Relaxation rate of a kinetically constrained spin chain

In equilibrium the sites of an infinite chain independently hold 0 or 1, with probabilities 1/4 and 3/4. Site i is redrawn at rate 1 in the surroundings 0·00, 0·11, 1·01, 1·11 and at rate 2 in the surroundings 0·01 (the dot is site i), and is frozen otherwise. Bound the generator's gap Δ.

All bounds are rounded outwards (lower ones down, upper ones up). The percentage width comes from the printed bounds, as does the percentage after “at least”, which is rounded down.

Minus the generator is H = Σhᵢ, where hᵢ = g(1 − average over site i), and the rate g depends on the context, which is written with a dot for that site. A site with 11 on its right is always mobile, so that string can spread to free any site, and only constants are invariant.

On 2 free sites (in parentheses) between fixed ones, the nonzero blocks of H are
0(00,01,10)00: [[6,−3,−3], [−1,1,0], [−1,0,1]]/4, eigenvalues 0, 1/4, 7/4
0(00,01,10,11)01: [[9,−6,−3,0], [−2,2,0,0], [−1,0,4,−3], [0,0,−1,1]]/4, characteristic polynomial x(16x³ − 64x² + 59x − 8), eigenvalues 0, 0.163, 1.13, 2.71
0(00,10)10 (and 1 more with this spectrum): [[3,−3], [−1,1]]/2, eigenvalues 0, 2
0(00,01,10,11)11: [[9,−3,−6,0], [−1,4,0,−3], [−2,0,5,−3], [0,−1,−1,2]]/4, characteristic polynomial x(x − 1)(4x² − 16x + 13), eigenvalues 0, 1, (4 − √3)/2, (4 + √3)/2
0(01,11)10 (and 4 more with this spectrum): [[3,−3], [−1,1]]/4, eigenvalues 0, 1
1(00,01,10,11)11: [[6,−3,−3,0], [−1,4,0,−3], [−1,0,4,−3], [0,−1,−1,2]]/4, eigenvalues 0, 1 (×2), 2

On 3 free sites, the slowest blocks of H are
0(000,001,010,011,100,101,110,111)01: [[12,−6,−3,0,−3,0,0,0], [−2,8,0,0,0,−6,0,0], [−1,0,4,−3,0,0,0,0], [0,0,−1,4,0,0,0,−3], [−1,0,0,0,7,−6,0,0], [0,−2,0,0,−2,4,0,0], [0,0,0,0,0,0,3,−3], [0,0,0,−1,0,0,−1,2]]/4, characteristic polynomial x(512x⁷ − 5632x⁶ + 24256x⁵ − 52576x⁴ + 60598x³ − 35362x² + 8459x − 264), eigenvalues 0, 0.0364, 0.592, 1.03, 1.51, …
1(000,001,010,011,100,101,110,111)01: [[9,−6,−3,0,0,0,0,0], [−2,5,0,0,0,−3,0,0], [−1,0,4,−3,0,0,0,0], [0,0,−1,4,0,0,0,−3], [0,0,0,0,6,−6,0,0], [0,−1,0,0,−2,3,0,0], [0,0,0,0,0,0,3,−3], [0,0,0,−1,0,0,−1,2]]/4, characteristic polynomial x(512x⁷ − 4608x⁶ + 16352x⁵ − 29280x⁴ + 27950x³ − 13590x² + 2739x − 72), eigenvalues 0, 0.0307, 0.534, 0.859, 1.08, …

Upper bounds. A test function Σₓe^(ikx)uₓ gives Δ ≤ f/S, its Dirichlet form over its variance, per site. Below, [w] is 1 where the string w occurs and 0 elsewhere. For u = [110] at k = π/2, f sums probability × rate × |change|² over one direction of each move that contributes: 01(1→0)01 27/1024 × 1/4 × 1; 11(1→0)01 81/1024 × 1/4 × 2; 11(1→0)11 243/1024 × 1/4 × 1. S is the Fourier sum of the covariances at all distances, and both come from unrounded values. The best few distinct bounds from each length of string, with k the best multiple of π/2 or π/3 for each u:
u | mean | covariance at distance 0, 1, … | k | S | f | Δ ≤
[0] | 1/4 | 3/16 | 0 | 3/16 | 39/256 | 13/16
[01] | 3/16 | 39/256, −9/256 | π | 57/256 | 105/512 | 35/38
[11] | 9/16 | 63/256, 27/256 | 0 | 117/256 | 189/512 | 21/26
[010] | 3/64 | 183/4096, −9/4096, 27/4096 | π | 255/4096 | 3/64 | 64/85
[110] | 9/64 | 495/4096, −81/4096, −81/4096 | π/2 | 657/4096 | 27/256 | 48/73
[1101] | 27/256 | 0.0943, −729/65536, −729/65536, 243/65536 | 2π/3 | 8127/65536 | 459/4096 | 272/301
[01010] | 9/1024 | 0.00871, −0.0000772, 0.00157, −0.0000772, … | π | 0.0126 | 243/16384 | 1.18
[111110] | 243/4096 | 0.0558, −0.00352, −0.00352, −0.00352, … | π/2 | 0.0558 | 0.0796 | 1.43
Optimizing u on 2, 3, 7, 9 sites (2, 4, 64, 256 parameters, 0.4 s) gives Δ ≤ 0.781, 0.461, 0.325, 0.310 at k = 0.

Lower bounds. Let εₘ be the least nonzero level of m consecutive terms with the worst fixed boundary. Terms more than 2 apart commute, so their products are ≥ 0, and ‖h‖ ≤ 2. Squaring the block and adding its translates, as Knabe did, then gives Δ ≥ (mεₘ − 2² × 2)/(m − 2), which no length below makes positive. More flexibly, a semidefinite program makes Σᵢⱼhᵢhⱼ/(m − |i − j|) − γΣhᵢ/m + Y⊗1 − 1⊗Y ≥ 0 on the block, where Y acts on the excited states of m − 1 terms, within each class of strings that they connect. Over all translates Y cancels and only distant products are missing, so H² ≥ γH and Δ ≥ γ.
m | largest matrix | εₘ ≥ | that boundary | unknowns in Y | γ | seconds
3 | 8 | 0.0306 | 1…01 | 28 | fails (≈ −0.46) | 0.04
4 | 16 | 0.0245 | 1…00 | 154 | fails (≈ −0.13) | 0.07
5 | 32 | 0.0284 | 1…10 | 696 | 0.0730 | 0.4
6 | 64 | 0.0316 | 1…10 | 2912 | 0.122 | 8
7 | 128 | 0.0316 | 1…10 | – | not run | 0.07
8 | 256 | 0.0316 | 1…10 | – | not run | 0.3

What mattered at m = 5. Each version of that inequality is limited by a worst block state (uncertified), whose products at distance 0, 1, … add up to about the best γ, in units of its energy. With Y = 0 it has 1, 21, 40, 38, ≈0% of its energy on successive terms, whereas Y forces equal shares.
version | % of its energy in the leading contexts | products by distance | γ
Y = 0 | 0·00: 40, 0·01: 29, 1·01: 28, 1·11: 2, the rest: 1 | 1.291, −1.076, −0.640, 0.017, ≈0 | none
no products beyond distance 2 | 0·00: 57, 1·01: 27, 0·01: 13, 1·11: 2, the rest: 1 | 1.130, −0.984, −0.290 | none
full | 0·00: 65, 1·01: 16, 0·01: 16, 1·11: 2, the rest: 1 | 1.1610, −1.0861, −0.1142, 0.0967, 0.0155 | 0.0730

So 0.122 ≤ Δ ≤ 0.310, a width of 61% of the upper bound. The level ε₈ ≤ 0.0317, with ≈0, ≈0, <1, 1, 14, 49, 36, ≈0% of its energy on successive terms, lies at least 74% below Δ: the ends put it inside the bulk gap.